A wire with five sharp bends

A hard-walled strip of width 1 has mitred corners. Its centre line comes from infinity, turns 120° left at A, runs 1.5, turns 60° right at B, runs 1, turns 60° left at C, runs 1, turns 60° right at D, runs 1, turns 45° right at E, and goes on for ever. Bound the eigenvalues λₙ of −∇² below the continuum's edge π².

Bounds are rounded outwards (lower ones down, upper ones up). Gaps and binding energies come from the printed numbers.

A 60° sector of radius 2 fits into the outer corner at A, out to the inner corner. The first zero of J₃ is below 6.381, so λ₁ ≤ (6.381/2)² ≤ 10.18, too high to show binding.

Let the two leads start 1/4 beyond the first and last inner corners. Cut each lead off. A hard wall at the cut raises the levels. A Robin wall with the coefficient κ = √(t − ε), where t is that lead's threshold, can only lower any level that lies below the energy ε. With ε at the edge, finite elements (Lehmann–Goerisch from below, Ritz from above) bracket the count:

lead kept, in widths | Robin levels ≥ | hard levels ≤ | count | time
0 | 7.442, 9.289, 10.51 | 8.411, 9.773, 11.67 | 2 | 0.2 s
1/2 | 7.738, 9.368, 10.36 | 7.966, 9.588, 11.14 | 2 | 0.2 s
3/2 | 7.831, 9.429, 10.16 | 7.854, 9.487, 10.65 | 2 | 0.3 s

Putting ε at each level gives the lower bounds below, and trial tails that decay at the rate κ give the upper ones. Binding is the edge minus the upper bound.

n | κ | lower | upper | binding/edge | gap/binding
1 | 1.421 | 7.8409 | 7.8461 | 20.5% | 0.26%
2 | 0.643 | 9.45540 | 9.45585 | 4.19% | 0.11%

So exactly two levels lie below the edge. By the same method, a lone bend has its lowest level in [9.8208, 9.8210] at 45°, [9.7195, 9.7199] at 60° and [7.9131, 7.9186] at 120°. So by the upper bounds λ₁ binds 1.04 times as strongly as the sharpest bend alone. The table gives the trial probabilities (uncertified).

n | AB | BC | CD | DE | both ends
1 | 48.5% | 4.2% | 0.6% | 0.1% | 46.6%
2 | 2.3% | 16.2% | 32.3% | 28.0% | 21.2%